3-state Potts model on the square bilayer, with J₁, J₁′, J₂, J₂′ and J₃

The infinite square bilayer consists of the integer points (x, y, z) with z = 0 or 1, with metric R² = x² + y² + z². Each site has one of 3 colours s, and H = Σ J δ(sᵢ, sⱼ), counting each pair once, with couplings labelled by symmetry class.

class | R² | example | pairs per site
1 | 1 | (0,0,0) to (1,0,0), Δz = 0 | 2
1′ | 1 | (0,0,0) to (0,0,1), Δz = ±1 | 1/2
2 | 2 | (0,0,0) to (1,0,1), Δz = ±1 | 2
2′ | 2 | (0,0,0) to (1,1,0), Δz = 0 | 2
3 | 3 | (0,0,0) to (1,1,1) | 2

Bound the ground-state energy per site, E₀, for (J₁, J₁′, J₂, J₂′, J₃) = (5, 3, 2, 3, −1), (3, 1, 1, 1, 1), (6, −4, 1, 5, 1) and (4, 4, 2, 1, −2).

With spatial averages P = ⟨δ(sᵢ, sⱼ)⟩, the energy per site is E = 2J₁P₁ + (1/2)J₁′P₁′ + 2J₂P₂ + 2J₂′P₂′ + 2J₃P₃. An inequality that holds in every state of a small cluster can be averaged over all the cluster's symmetry images. That makes it a linear constraint on these moments in any configuration, periodic or not. Below, a, b, c, … are the values on a cluster's sites, in order, and brackets give the classes of their pairs. Each step adds a constraint that the last optimum violates, and minimizes E again. The steps were picked from a wider search, with the final certificate known.

For (5, 3, 2, 3, −1), E = 10P₁ + (3/2)P₁′ + 4P₂ + 6P₂′ − 2P₃. Term by term, E ≥ −2 at the moments (P₁, P₁′, P₂, P₂′, P₃) = (0, 0, 0, 0, 1).
On the square a (0,0,0), b (1,0,0), c (0,1,0), d (1,1,0) [ab, ac, bd, cd in class 1; ad, bc in 2′], unit weights give ⟨Σ N²⟩ = 4 + 8P₁ + 4P₂′ ≥ 4+1+1, or L₁ = −1 + 4P₁ + 2P₂′ ≥ 0. Here N is the total weight of the sites of one colour, and 3 integers with a given sum have the least Σ N² when as equal as possible. It was −1 at the last optimum; now linear programming gives E ≥ 1/2 at (1/4, 0, 0, 0, 1).
On the regular tetrahedron a (0,0,0), b (1,1,0), c (1,0,1), d (0,1,1) [ac, ad, bc, bd in 2; ab, cd in 2′], unit weights give ⟨Σ N²⟩ = 4 + 8P₂ + 4P₂′ ≥ 4+1+1, or L₂ = −1 + 4P₂ + 2P₂′ ≥ 0. It was −1; now E ≥ 1 at (0, 0, 0, 1/2, 1).
On (0,0,0), (1,1,0), (0,0,1) [ac in 1′; ab in 2′; bc in 3], weights 1, −1, 1 give ⟨Σ N²⟩ = 3 + 2P₁′ − 2P₂′ − 2P₃ ≥ 1, or L₃ = 1 + P₁′ − P₂′ − P₃ ≥ 0. It was −1/2; now E ≥ 3/2 at (1/4, 0, 1/4, 0, 1).
The certificate is E − 3/2 = (5/2)L₁ + L₂ + L₃ + (1/2)P₁′ + (1 − P₃), in which no term is negative. From above, a search of periodic cells suggests colour 1 at (0,0,0), (1,1,1); colour 2 at (0,1,0), (1,0,1); otherwise colour 3, with periods (2,0,0), (0,2,0) (8-site cell). Per cell 4 of 16, 0 of 4, 4 of 16, 0 of 16 and 16 of 16 pairs are alike, which matches the optimum, so E₀ = 3/2.
Relative to the ordering energy (a uniformly random configuration’s energy minus this one’s), 13/2 − 3/2 = 5, the gap went 70%, 20%, 10%, 0, and dropping one constraint reopens it to 50% (L₁), 20% (L₂) or 10% (L₃). For general couplings the multipliers are J₁/2 on L₁, J₂/2 on L₂, J₁ + J₂ − 2J₂′ on L₃, (J₁′ + 4J₂′ − 2J₁ − 2J₂)/2 on P₁′ and 2J₂′ − J₁ − J₂ − 2J₃ on (1 − P₃). Varying J₂′ alone, the proof holds for 11/4 ≤ J₂′ ≤ 7/2. Below 11/4 the structure is beaten by colour 1 at (0,0,0), (1,1,1); colour 2 at (1,1,0), (0,0,1); otherwise colour 3, with periods (2,0,0), (0,2,0) (8-site cell), with moments (0, 1/2, 0, 1/2, 1).

For (3, 1, 1, 1, 1), E = 6P₁ + (1/2)P₁′ + 2P₂ + 2P₂′ + 2P₃. With L₁ to L₃, E ≥ 1 at (0, 0, 0, 1/2, 0).
On the rectangle a (0,0,0), b (0,1,0), c (1,0,1), d (1,1,1) [ab, cd in 1; ac, bd in 2; ad, bc in 3], unit weights give ⟨Σ N²⟩ = 4 + 4P₁ + 4P₂ + 4P₃ ≥ 4+1+1, or L₄ = −1 + 2P₁ + 2P₂ + 2P₃ ≥ 0. It was −1; now E ≥ 2 at (0, 0, 0, 1/2, 1/2).
On a (0,0,0), b (0,1,0), c (1,1,0), d (0,0,1), e (1,0,1) [ab, bc, de in 1; ad in 1′; ae, bd, ce in 2; ac in 2′; be, cd in 3], unit weights give ⟨Σ N²⟩ = 5 + 6P₁ + 2P₁′ + 6P₂ + 2P₂′ + 4P₃ ≥ 4+4+1, or L₅ = −2 + 3P₁ + P₁′ + 3P₂ + P₂′ + 2P₃ ≥ 0. It was −1/2, but (0, 0, 1/2, 1/2, 0) still reaches 2.
On a (0,0,0), b (1,0,0), c (0,1,0), d (1,1,0), e (0,0,1), f (1,0,1), g (0,1,1) [ab, ac, bd, cd, ef, eg in 1; ae, bf, cg in 1′; af, ag, be, ce, df, dg in 2; ad, bc, fg in 2′; bg, cf, de in 3], unit weights give ⟨Σ N²⟩ = 7 + 12P₁ + 6P₁′ + 12P₂ + 6P₂′ + 6P₃ ≥ 9+4+4, or L₆ = −5 + 6P₁ + 3P₁′ + 6P₂ + 3P₂′ + 3P₃ ≥ 0. It was −1/2; now E ≥ 25/12 at (0, 1/6, 1/2, 1/2, 0).
On a (0,0,0), b (0,1,0), c (1,1,0), d (0,0,1), e (1,0,1), with [ab] for δ(a, b), add these lines, whose means follow the arrows:
  2([ab] + [bc] + [de]) → 6P₁
  2[ad] → 2P₁′
  2[bd] + [ae] + [ce] → 4P₂
  [ac] → P₂′
  2([be] + [cd]) → 4P₃
Over 3⁵ states the least sum is 3, so L₇ = −3 + 6P₁ + 2P₁′ + 4P₂ + P₂′ + 4P₃ ≥ 0. It was −1/6; now E ≥ 17/8 at (0, 1/4, 5/12, 1/2, 1/12).
The certificate is E − 17/8 = (7/8)L₁ + (1/2)L₄ + (1/4)L₇. Take colour 1 at (0,0,0), (0,0,1); colour 2 at (1,1,0), (1,0,1), (0,1,1); otherwise colour 3, with periods (2,0,0), (0,2,0) (8-site cell). Per cell 0 of 16, 1 of 4, 8 of 16, 8 of 16 and 0 of 16 pairs are alike, and the moments are (0, 1/4, 1/2, 1/2, 0), so E₀ = 17/8.
Relative to the ordering energy, 25/6 − 17/8 = 49/24, the gap went 55%, 6.1%, 6.1%, 2.0%, 0, and dropping one constraint reopens it to 39% (L₁), 14% (L₄) or 2.0% (L₇). The simpler choice of colour 1 where x − y ≡ 0 mod 3; colour 2 for 1; otherwise colour 3 (6-site cell) has moments (0, 1, 0, 1/2, 1/2), so the certificate's nonzero term is L₇ = 3/2, and it lies (1/4)·(3/2) = 3/8 above the lower bound.

For (6, −4, 1, 5, 1), E = 12P₁ − 2P₁′ + 2P₂ + 10P₂′ + 2P₃. With L₁ to L₇, E ≥ 3/2 at (1/4, 1, 1/4, 0, 0).
The certificate is E − 3/2 = 3L₁ + (1/2)L₂ + 2(1 − P₁′) + 3P₂′ + 2P₃. Take colour 1 at (0,0,0), (0,0,1); colour 2 at (1,0,0), (1,0,1); otherwise colour 3, with periods (2,0,0), (0,2,0) (8-site cell). Per cell 4 of 16, 4 of 4, 4 of 16, 0 of 16 and 0 of 16 pairs are alike, which matches the optimum, so E₀ = 3/2.
Relative to the ordering energy, 8 − 3/2 = 13/2, dropping one constraint reopens the gap to 38% (L₁). Dropping just L₂ costs nothing. As P₂ = 1/4 + (1/4)L₂ − (1/2)P₂′, any configuration within ε of E₀ has 1/4 − (1/6)ε ≤ P₂ ≤ 1/4 + (1/2)ε.

For (4, 4, 2, 1, −2), E = 8P₁ + 2P₁′ + 4P₂ + 2P₂′ − 4P₃. With L₁ to L₇, E ≥ −2 at (0, 1/2, 0, 1/2, 1).
The certificate is E + 2 = 2L₁ + 2L₃ + 4P₂ + 2(1 − P₃). Take colour 1 at (0,0,0), (1,1,1); colour 2 at (1,1,0), (0,0,1); otherwise colour 3, with periods (2,0,0), (0,2,0) (8-site cell). Per cell 0 of 16, 2 of 4, 0 of 16, 8 of 16 and 16 of 16 pairs are alike, which matches the optimum, so E₀ = −2.
Relative to the ordering energy, 4 + 2 = 6, dropping one constraint reopens the gap to 11% (L₁) or 11% (L₃). For general couplings the multipliers are (J₁′ + 4J₂′)/4 on L₁, J₁′/2 on L₃, 2J₁ − J₁′ − 4J₂′ on P₁, 2J₂ on P₂ and (−J₁′ − 4J₃)/2 on (1 − P₃). Varying J₁′ alone, the proof holds for 0 ≤ J₁′ ≤ 4.

The searches whose results were kept took 0.08 s, with candidate clusters and inequalities already listed.